Hydrogen in a spherical cavity: Temple and Lehmann bounds

In atomic units, H = −½∇² − 1/r acts in the 3D continuum region r < 1.5, with ψ = 0 at r = 1.5. Enclose E, the lowest level with ℓ = 2. Levels are counted within that sector.

Bounds, including intermediate ones, are rounded outwards (lower ones down, upper ones up). Gaps and percentages come from the printed numbers.

If E < ρ ≤ E₂, the second level, then (H − E)(H − ρ) ≥ 0. That gives Temple's E ≥ ⟨H⟩ − variance/(ρ − ⟨H⟩) whenever ⟨H⟩ < ρ. Removing the wall at r = 1.5 lowers every level, to the Coulomb level n = 2 + 2 = 4, so E₂ ≥ −1²/(2·4²) = −0.03125. A share 0.055 of the kinetic energy holds −1/r above its level n = 3, −(1/18)/0.055. The other 0.945 sees the empty cavity, whose second level exceeds 18.38, so E₂ ≥ 0.945·18.38 − (1/18)/0.055 ≥ 16.35. The tangent 1/r ≤ (19/32)/r² + 8/19 turns the empty cavity's Bessel order 5/2 into 9/4. That function's second positive zero exceeds 8.757, so E₂ ≥ 8.757²/4.5 − 8/19 ≥ 16.62. Rounding down, take ρ = 16.

Put r = 1.5x and write the radial function as r² f(x). On 0 < x < 1,
  Hf = [−2x f″ − 12f′ − 6f]/(9x).
The measure is x⁶ dx, and f needs f(1) = 0. The first three basis functions are
  f₁ = 1 − x,  Hf₁ = (2/3)/x + 2/3
  f₂ = x − x²,  Hf₂ = −(4/3)/x + 22/9 + (2/3)x
  f₃ = x² − x³,  Hf₃ = −28/9 + (14/3)x + (2/3)x²
i, j | ⟨fᵢ, fⱼ⟩ | ⟨fᵢ, Hfⱼ⟩ | ⟨Hfᵢ, Hfⱼ⟩
1, 1 | 1/252 | 1/36 | 284/945
1, 2 | 1/360 | 4/189 | 241/810
2, 2 | 1/495 | 199/11340 | 923/2835
1, 3 | 1/495 | 1/60 | 8/27
2, 3 | 1/660 | 131/8910 | 833/2430
3, 3 | 1/858 | 23/1782 | 5006/13365

Alone, f₁ has ⟨H⟩ = 7 ≈ 7.0000 and variance 26.733. Subtracting 26.733/9 ≈ 2.9703 gives E ≥ 4.02.
The 2×2 secular equation 189ε² − 5140ε + 24860 = 0 has roots 6.2926 and 20.904 (rounded up), so E ≤ 6.2926. Lehmann's vector, which maximizes the Temple bound, is near
  f = 13f₁ − 10f₂ = 13 − 23x + 10x²,
  Hf = 22/x − 142/9 − (20/3)x,
with ⟨H⟩ = 23617/3753 ≈ 6.29283 and variance 0.2101. Subtracting 0.2101/9.707 ≈ 0.02164 gives E ≥ 6.2711.
The 3×3 secular equation 567ε³ − 38313ε² + 647724ε − 2698982 = 0 has roots 6.2880, 17.156 and 44.129 (rounded up), so E ≤ 6.2880. Lehmann's vector is near
  f = 7f₁ − 3f₂ − 2f₃ = 7 − 10x + x² + 2x³,
  Hf = (26/3)/x + 32/9 − (34/3)x − (4/3)x²,
with ⟨H⟩ = 317473/50463 ≈ 6.29120 and variance 0.1927. Subtracting 0.1927/9.709 ≈ 0.01985 gives E ≥ 6.2713.

More polynomials close the gap, which is given relative to Δ = E₂ − E ≈ 10.7:
functions | Ritz upper | Temple with Ritz's vector | Lehmann lower | gap/Δ | seconds
1 | 7.1 | 4.0 | 4.0 | 0.29 | 0.001
2 | 6.293 | 6.271 | 6.271 | 0.0021 | 0.002
3 | 6.288 | 6.251 | 6.273 | 0.0014 | 0.003
4 | 6.284824 | 6.284766 | 6.284782 | 3.9e-6 | 0.004
6 | 6.284819437 | 6.284819352 | 6.284819402 | 3.3e-9 | 0.006

The lower bound that each floor gives, with three functions (the last is min Hψ/ψ for a polynomial with one node):
floor | ρ | Lehmann
free atom | −0.03125 | no bound
shared kinetic energy | 16.35 | 6.2740
inverse-square tangent | 16.62 | 6.2745
local energy | 17 | 6.2754
At ρ = 16, raising the lower bound from 6.273 to 6.284819402 closes 79% of the 3-function gap.

The sector's lowest level of H + g/r is concave in g, with slope ⟨1/r⟩. Local-energy bounds put it above 6.39522 at g = 0.1, above 6.17424 at g = −0.1 and below 6.28482 at g = 0. The two chords give 1.1040 ≤ ⟨1/r⟩ ≤ 1.1058. By the virial theorem the mean pressure on the wall is P = (2E + ⟨1/r⟩)/(13.5π), so 0.322404 ≤ P ≤ 0.322447, or about 9500 GPa.